A screened interlayer exciton

For layers 0.5 apart with screening length r₀ = 10, the attraction is modelled as v = ∫₀^∞ e^(−t) dt/√(r² + 0.25 + 100t²). In excitonic units the relative motion in the continuum plane has H = −½∇² + V, with V = −v. Enclose E, the lowest level with angular momentum m = 0.

Bounds are rounded outwards (lower ones down, upper ones up), and coefficients so as to lower each tangent and raise the parabola. Gaps and percentages come from the printed numbers.

Near 0, v ≈ 0.3159, and far out v ≈ 1/r − (801/8)/r³. Since V ≥ −1/r, the Coulomb level with no nodes, n = 1/2, gives E ≥ −1²/(2·0.5²) = −2. V is convex in 1/r, so it lies above its tangent at r = 1.7, −0.1208 − 0.1348/r. Hence E ≥ −0.1208 − 0.1348²/(2·0.5²) ≥ −0.1572. V is concave in r², so it lies below the parabola −0.1765 + 0.0027r² that touches at r = 3.7. Its frequency is ω = √0.0054, so E ≤ −0.1765 + ω ≤ −0.103.

The positive function ψ = (r + 2.1)^(0.966) exp(−0.46r) has
  Hψ/ψ = V − 0.1058 + 0.67436/(r + 2.1) + 0.016422/(r + 2.1)².
Interval arithmetic shows that this exceeds −0.13 everywhere, so by Barta's theorem E does too.
Some values, each from the unrounded v:
r | r·v | V | tangent | parabola | Hψ/ψ
0.1 | 0.0314 | −0.314 | −1.47 | −0.176 | −0.110
0.3 | 0.0904 | −0.301 | −0.570 | −0.176 | −0.123
0.8 | 0.205 | −0.256 | −0.289 | −0.175 | −0.128
2 | 0.374 | −0.187 | −0.188 | −0.166 | −0.128
3 | 0.466 | −0.155 | −0.166 | −0.152 | −0.128
5 | 0.591 | −0.118 | −0.148 | −0.109 | −0.129
8 | 0.704 | −0.0880 | −0.138 | −0.00370 | −0.127
20 | 0.881 | −0.0440 | −0.128 | 0.904 | −0.119

Temple's E ≥ ⟨H⟩ − variance/(ρ − ⟨H⟩) needs a floor ρ under all but one level of m = 0. The tangent at r = 5.8, with n = 3/2, gives −0.0422 − 0.3828²/(2·1.5²) ≥ −0.0748. That is used as ρ. The trial φ = (1 + 0.45r)exp(−0.45r) has Hφ = (0.2025 − 0.0455625r)exp(−0.45r) + Vφ, so ⟨H⟩ ≈ 0.03375 − 0.16151 = −0.12776, the first term being kinetic, with variance 8.39e-6. Subtracting 8.39e-6/0.0530 gives E ≥ −0.1280.

Lehmann's and Ritz's bounds from (1 + αr)exp(−αr), with a geometric sequence of α chosen afresh in each row. The moments (uncertified) are Ritz's, and the variance is that of the mixture with the highest Temple bound. Gaps are relative to the binding at the best upper bound.
functions | first α | ratio | ⟨r⟩ | ⟨v⟩ | variance | lower | upper | gap/binding | seconds, given the α
1 | 0.45 | – | 3.46 | 0.162 | 8.4e-6 | −0.12792 | −0.12775 | 0.0013 | 0.08
2 | 0.46 | 1.2 | 3.36 | 0.164 | 1.1e-6 | −0.127840 | −0.127820 | 1.6e-4 | 0.03
3 | 0.46 | 3 | 3.38 | 0.163 | 4.7e-7 | −0.1278263 | −0.1278175 | 6.9e-5 | 0.03
5 | 0.5 | 1.3 | 3.35 | 0.164 | 4.0e-7 | −0.1278291 | −0.1278230 | 4.8e-5 | 0.04
8 | 0.5 | 1.3 | 3.35 | 0.164 | 7.2e-9 | −0.127823318 | −0.127823229 | 7.0e-7 | 0.06

So −0.127823318 ≤ E ≤ −0.127823229. Half of the variance comes from r < 1.1 with one function, and from r < 13 with 8. Relative to the binding energy, the earlier lower bounds fall short of the best upper one by 1460% (Coulomb), 23% (tangent) and 1.7% (Barta).

Varying r₀:
r₀ | tangent | parabola | lower | upper
3.5 | −0.3137 | −0.1878 | −0.24439 | −0.24438
7 | −0.201 | −0.1281 | −0.16137 | −0.16136
10 | −0.1572 | −0.103 | −0.12783 | −0.12782
14 | −0.1233 | −0.083 | −0.10159 | −0.10158
28 | −0.0733 | −0.0517 | −0.06171 | −0.06170